A Delsarte–Yudin test of the tensor product of simplices with 4, 4 and 4 vertices as a ground state of 1/r² on S²⁶

N = 64 classical particles lie on the unit sphere in ℝ²⁷, and r is the chord between two. The energy E sums 1/r² over all 2016 pairs, and E₀ is its minimum. The candidate is the tensor products of unit vectors to the vertices of regular simplices of 4, 4 and 4 points.

Bounds are rounded outwards (lower ones down, upper ones up). Unlike other decimals, differences from a bound (also as percentages) use its printed value.

Inner products multiply. Changing a factor contributes −1/3, −1/3 and −1/3 respectively, in 3, 3 and 3 ways.

With t = x·y = 1 − r²/2, a pair has f(t) = 1/(2 − 2t). The zonal polynomials of S²⁶ are P₁ = t, P₂ = (27t² − 1)/26, P₃ = (29t³ − 3t)/26, P₄ = (899t⁴ − 174t² + 3)/728, P₅ = (1023t⁵ − 310t³ + 15t)/728, … Decimals are calculated from unrounded values, and then rounded.
t | partners n | f | P₂ | P₃ | P₄ | P₅
−1/3 | 9 | 3/8 | 1/13 | −1/351 | −53/7371 | 23/7371
−1/27 | 27 | 27/56 | −1/27 | 83/19683 | 2017/531441 | −3547/4782969
1/9 | 27 | 9/16 | −1/39 | −107/9477 | 811/597051 | 3097/1791153
So E/N = ½ Σ n f = 3537/224. The candidate's structure factors S_k = 1 + Σ n P_k are S₁ = 0, S₂ = 0, S₃ = 7424/9477, S₄ = 1.0744, S₅ = 1.0547, so it's a 2-design. Any configuration's S_k are sums of squares, and for h = Σ c_k P_k,
2E/N = 64c₀ − h(1) + Σ n (f − h) + Σ_(k≥1) c_k S_k.
A bound needs h ≤ f and c₁, c₂, … ≥ 0.

Interpolating f at its own −1/3, −1/3, −1/27, −1/27, 1/9, 1/9 gives Newton coefficients 3/8, 9/32, 243/896, 6561/25088, 59049/200704, 0.3309856, and h = 47331/90944 + (449325/805504) P₁ + 0.5750939 P₂ + 0.5433861 P₃ + 0.407006 P₄ + 0.2355401 P₅. It proves E₀/N ≥ 15.2344, and misses the candidate by (c₃S₃ + c₄S₄ + c₅S₅)/2 ≈ 0.556.

In an ideal 3-design, the 63 partners would have Σt = −1, Σt² = 37/27, Σt³ = −1. Gauss quadrature puts them at the roots of 486t² + 351t − 5, that is at −0.7362, 0.014, with weights 2.51, 60.49. Let h touch f nearby. The divided differences of f at −2/3, −2/3, 0, 0 are
order 0: 3/10, 3/10, 1/2, 1/2
order 1: 9/50, 3/10, 1/2
order 2: 9/50, 3/10
order 3: 9/50
Newton's products expand as
t + 2/3 = 2/3 + P₁
(t + 2/3)² = 13/27 + (4/3) P₁ + (26/27) P₂
(t + 2/3)²t = 4/81 + (143/261) P₁ + (104/81) P₂ + (26/29) P₃
So h = 116/225 + (376/725) P₁ + (91/225) P₂ + (117/725) P₃. The slack f − h = (9/50)(t + 2/3)²t²/(1 − t) is nonnegative on [−1, 1). Hence E₀/N ≥ (64c₀ − h(1))/2 = (64 × 116/225 − 8/5)/2, and
15.6977 ≤ E₀/N ≤ 15.7902.

These bounds differ by 0.0925, which is 15% of the 0.616 saved over random positions. Of the slack, 8.1% comes from t = −1/3, 1.4% from t = −1/27, 22.1% from t = 1/9 and 68.4% from S₃. The candidate is not a ground state: numerical descent reaches a verified E/N ≤ 15.7186, which is below the candidate's E/N by 0.0716, or 77% of the gap. So 15.6977 ≤ E₀/N ≤ 15.7186.

Lower degrees give 15.50 (degree 1, contacts at −0.016) and 15.67 (degree 2, contacts at −1, 0.006).